Error bounds on the spin population of O in BeO⁻

BeO⁻ has a bond of 1.36 Å, with z pointing from Be to O. Ĥ is the Coulomb Hamiltonian of 9 electrons (4 more are frozen) in 8 orbitals: 3σ² 4σ² 1π⁴ 5σ¹ of Hartree–Fock (ROHF) in aug-cc-pVDZ, and the 3 virtual combinations closest to the ANO-RCC-MB space. Its rounded integrals define a finite-basis problem, not the continuum one. Energies are in mEh, with totals counted from E(ROHF) = −89.497 Eh. The spin-averaged Fock levels are 3σ −923 (81% on O), 4σ −236 (96% on O), 1π −160 (83% on O), 5σ 78 (99% on Be), 2π 451 (83% on Be) and 6σ 734 (78% on Be). Percentages are uncertified weights of orbitals on atoms and, below, of vectors in excitations i → a of the ROHF determinant (only the largest are listed).

ψ is the lowest of 616 ²A₁ states (in C₂v), and A is the spin population of O, n↑ − n↓ on that atom for the largest S_z. Operators are projected on these states. Atomic orbitals are the valence ANO-RCC-MB functions, projected on the active orbitals and Löwdin-orthogonalized. Enclose ⟨A⟩ in ψ from the means E, a and standard deviations σ, Δ of Ĥ, A in trial states φ: configuration interaction truncated by excitation rank. A sharp floor under the second level may be used. Bounds are rounded outwards. Widths are taken from the printed bounds; other table entries, intermediate steps and diagnostics use unrounded values.

As an exception, ratios quoted in the text come from the printed numbers. Bounds on sin θ are rounded up, and the worst-case cos θ down.

The one-electron matrix of n↑ has the rounded eigenvalues 0 (×4), 1 (×4). Filling the unrounded ones from either end with 5 up spins and 4 down spins gives A₋ = −3 ≤ A ≤ A₊ = 4. The determinant's Δ² = 0.558² is 61% 1π → 2π, 32% 3σ → 6σ and 4.9% 4σ → 6σ, and its σ² = 288² is 42% 1π² → 2π², 28% 3σ 1π → 2π 6σ and 9.6% 4σ 1π → 2π 6σ. The second ²A₁ level (81% 4σ → 5σ), rounded down, is β = 102. A verified Cholesky factorization of Ĥ − β plus a rank-one term proves that only ψ lies below it (this step needs the whole matrix, and is not timed below).

Write ψ = φ cos θ + χ sin θ, with χ ⊥ φ. Any admixture of levels above β adds to the spread of φ's energy, so (Temple, Eckart) tan θ ≤ σ/(β − E), which for CISD is 120.8/(102 + 59.1): at worst, sin θ = 0.600 and cos θ = 0.7999. If B ⪰ 0 has mean b in φ, Cauchy–Schwarz gives ⟨B⟩ ≥ ⟨ψ|B|φ⟩²/b ≥ (b cos θ − Δ sin θ)²/b for a positive bracket (Weinhold). Here a = −0.064 and Δ = 0.5950. For B = A + 3 the bracket is 2.936×0.7999 − 0.5950×0.600 = 1.992, so ⟨A⟩ ≥ −3 + 1.992²/2.936 ≈ −1.65. For B = 4 − A the bracket is 4.064×0.7999 − 0.5950×0.600 = 2.894, so ⟨A⟩ ≤ 4 − 2.894²/4.064 ≈ 1.94.

The same steps for each trial state, with the milliseconds taken to find it, give:
φ | dimension | ms | E | σ | a | Δ | sin θ ≤ | lower | upper
ROHF | 1 | <0.1 | 0.0 | 288 | 0.008 | 0.558 | 0.943 | −2.93 | 3.84
CIS | 12 | 0.3 | −1.5 | 288 | −0.051 | 0.522 | 0.942 | −2.92 | 3.82
CISD | 79 | 1 | −59.1 | 121 | −0.064 | 0.595 | 0.600 | −1.65 | 1.94
CISDT | 258 | 5 | −63.5 | 49.8 | −0.066 | 0.589 | 0.288 | −0.63 | 0.59
CISDTQ | 478 | 23 | −64.3 | 31.5 | −0.067 | 0.592 | 0.186 | −0.39 | 0.29
CISDTQ5 | 588 | 38 | −64.5 | 4.58 | −0.067 | 0.592 | 0.0275 | −0.102 | −0.031
CISDTQ56 | 614 | 31 | −64.5 | 0.121 | −0.0670 | 0.592 | 0.000729 | −0.0679 | −0.0661

The ROHF value, 0.00777, is first excluded by CISDTQ5, and CISDTQ56 proves that correlation in this space lowers ⟨A⟩ by 0.0738 to 0.0757. ⟨A⟩ is negative, as CISDTQ5 is the first to prove, which no single ROHF determinant can reproduce. The width at CISDTQ56 is 2.4% of 0.0748, the distance from ROHF's 0.0078 to the uncertified true −0.0670.

Diagonalization (uncertified) gives E₀ = −64.54 and ⟨A⟩ = −0.06700, and locates the slack. For some of the trial states, the table compares the bound on sin θ that an exact E₀ would allow with the true value, and then shows what the error χ is made of and how much it changes ⟨A⟩:
φ | E − E₀ | Eckart's √((E − E₀)/(β − E₀)) | true sin θ | χ | unsigned cosine of χ and (A − a)φ | linear term, sin 2θ ⟨χ, Aφ⟩ | ⟨A⟩ − a
CISD | 5.4 | 0.19 | 0.056 | 65% triples | 0.053 | −0.0035 | −0.0031
CISDT | 1.0 | 0.078 | 0.023 | 71% quadruples | 0.027 | −0.00073 | −0.00072
CISDTQ | 0.27 | 0.040 | 0.0095 | 86% 5-fold excitations | 0.0017 | 1.9×10⁻⁵ | 3.3×10⁻⁵
CISDTQ5 | 0.0044 | 0.0052 | 0.0010 | 91% 6-fold excitations | 0.00091 | −1.1×10⁻⁶ | −7.5×10⁻⁷

At CISDT, the bound on sin θ is 13 times the truth: it allows for an error only 167 above E₀, while the root-mean-square excitation is 2190. For CISDT, (A − a)φ is 96% singles and χ mainly quadruples, and taking the two as parallel overstates the linear term 37-fold.

With CISDTQ56's sin θ ≤ 0.000729, other observables are bounded too:
observable | range | ROHF | a | Δ | lower | upper
dipole moment μ_z, Σqz over all charges q, about the centre of nuclear charge (in D) | [−13, 43.7] | −0.162 | 0.731 | 4.61 | 0.724 | 0.739
kinetic energy, ½Σp² over the 9 active electrons (in Eh) | [6, 23.8] | 17.5285 | 17.3053 | 2.67 | 17.3013 | 17.3092

Varying Be–O, with new orbitals, CISDTQ56 gives:
Be–O | β − E | σ | sin θ ≤ | range | a | Δ | lower | upper
1.20 Å | 180 | 0.163 | 0.000906 | [−3, 4] | −0.0738 | 0.592 | −0.0750 | −0.0727
1.36 Å | 167 | 0.121 | 0.000729 | [−3, 4] | −0.0670 | 0.592 | −0.0679 | −0.0661
1.60 Å | 133 | 0.242 | 0.00182 | [−3, 4] | −0.0353 | 0.606 | −0.0375 | −0.0330
1.80 Å | 102 | 0.511 | 0.00503 | [−3, 4] | 0.029 | 0.637 | 0.022 | 0.036

So ⟨A⟩ rises at each step from 1.20 Å to 1.80 Å, and it has opposite signs at 1.60 Å and 1.80 Å.